Anisotropic two-photon Rabi model: second level of a sector

A doublet (σz = ±1, σ₊ = σ₋† = |↑⟩⟨↓|) couples to an untruncated oscillator a. In units of a's quantum,
H = a†a + 0.5σz + 0.2(a²σ₊ + a†²σ₋) + 0.3(a†²σ₊ + a²σ₋).
Enclose the second-lowest eigenvalue E among the states that H connects to |1,↑⟩ (one quantum).

Bounds, which may include a small safety margin, are rounded outwards (lower ones down, upper ones up). Gaps and percentage errors come from the printed numbers.

a²σ₋ annihilates |1,↑⟩, and a†²σ₋ and a†²σ₊ alternately generate |1,↑⟩, |3,↓⟩, |5,↑⟩, |7,↓⟩, |9,↑⟩, …. In this chain d(n) = ⟨n|H|n⟩ and β(n) = ⟨n−1|H|n⟩², counting sites from 0.
|4j+1,↑⟩: d(2j) = (4j+1) + 0.5 = 4j + 1.5, β(2j) = 0.09(4j+1)(4j).
|4j+3,↓⟩: d(2j+1) = (4j+3) − 0.5 = 4j + 2.5, β(2j+1) = 0.04(4j+3)(4j+2).
Thus d = 1.5, 2.5, 5.5, 6.5, 9.5, 10.5, 13.5, 14.5, … and β = 0, 0.24, 1.8, 1.68, 6.48, 4.4, 14.04, 8.4, ….

For any weight q > 0, a link can lower the energy by at most qψ(n)² + (β/q)ψ(n−1)², by a completed square. So H ≥ diag R, with R(n) = d(n) − q(n) − β(n+1)/q(n+1) and q(0) = 0. For the tail, q(2j) = 0.625(4j+1) and q(2j+1) = 0.4(4j+3) give, for n ≥ 1,
R(2j) = 4j + 1.5 − 0.625(4j+1) − 0.1(4j+2) = 1.1j + 0.675,
R(2j+1) = 4j + 2.5 − 0.4(4j+3) − 0.144(4j+4) = 1.824j + 0.724.
Beyond site 6, R(n) ≥ R(8) = 5.075 ≥ x = 2.198, so there the pivots of H − x, eliminated inwards by p(n) = d(n) − x − β(n+1)/p(n+1), are at least q(n). From q(7) = 6, rounding down:
p(6): 11.302 − 8.4/6 → 9.902
p(5): 8.302 − 14.04/9.902 → 6.884
p(4): 7.302 − 4.4/6.884 → 6.662
p(3): 4.302 − 6.48/6.662 → 3.329
p(2): 3.302 − 1.68/3.329 → 2.797
p(1): 0.302 − 1.8/2.797 → −0.342
p(0): −0.698 + 0.24/0.342 → 0.003
With one negative pivot, Sylvester's law of inertia allows at most one level below x, so E ≥ 2.198.

Cutting the chain after site 6 can only raise each level (Ritz). At x = 2.201, rounding up:
p(6): 11.299 → 11.299
p(5): 8.299 − 14.04/11.299 → 7.057
p(4): 7.299 − 4.4/7.057 → 6.676
p(3): 4.299 − 6.48/6.676 → 3.329
p(2): 3.299 − 1.68/3.329 → 2.795
p(1): 0.299 − 1.8/2.795 → −0.345
p(0): −0.701 + 0.24/0.345 → −0.005
Two are negative, so E < 2.201.

Likewise, with more digits and enough sites to converge, for levels 1 to 3:
level | uncoupled | lower | upper
1 | 1.5 | 1.2105 | 1.2106
2 | 2.5 | 2.1993 | 2.1994
3 | 5.5 | 4.2583 | 4.2584
Levels 1 and 2 stay at least 0.988 apart.

Levels 1 to 3 have the mean spacing D ≈ 1.52. Each row is a separate certificate, whose pivots keep more digits than the worked ones.
last site kept | lower (pivots) | upper (chain cut there) | gap/D | time
1 | 1.77 (tail) | 2.71 | 0.62 | 4 ms
2 | 2.186 | 2.261 | 0.049 | 5 ms
4 | 2.1982 | 2.2011 | 0.0019 | 3 ms
5 | 2.19926 | 2.19967 | 2.7e-4 | 4 ms
7 | 2.1993748 | 2.1993801 | 3.5e-6 | 4 ms
9 | 2.199376437 | 2.199376491 | 3.6e-8 | 5 ms
(tail): set by the least R further out.

The uncertified eigenvector's largest weights are 57% on |3,↓⟩, 28% on |1,↑⟩ and 13% on |5,↑⟩, with ⟨a†a⟩ ≈ 2.80 and ⟨σz⟩ ≈ −0.176. Second-order perturbation theory about site 1 gives 2.5 + 0.24/1 − 1.8/3 ≈ 2.140, which is too low by 3.9% of D.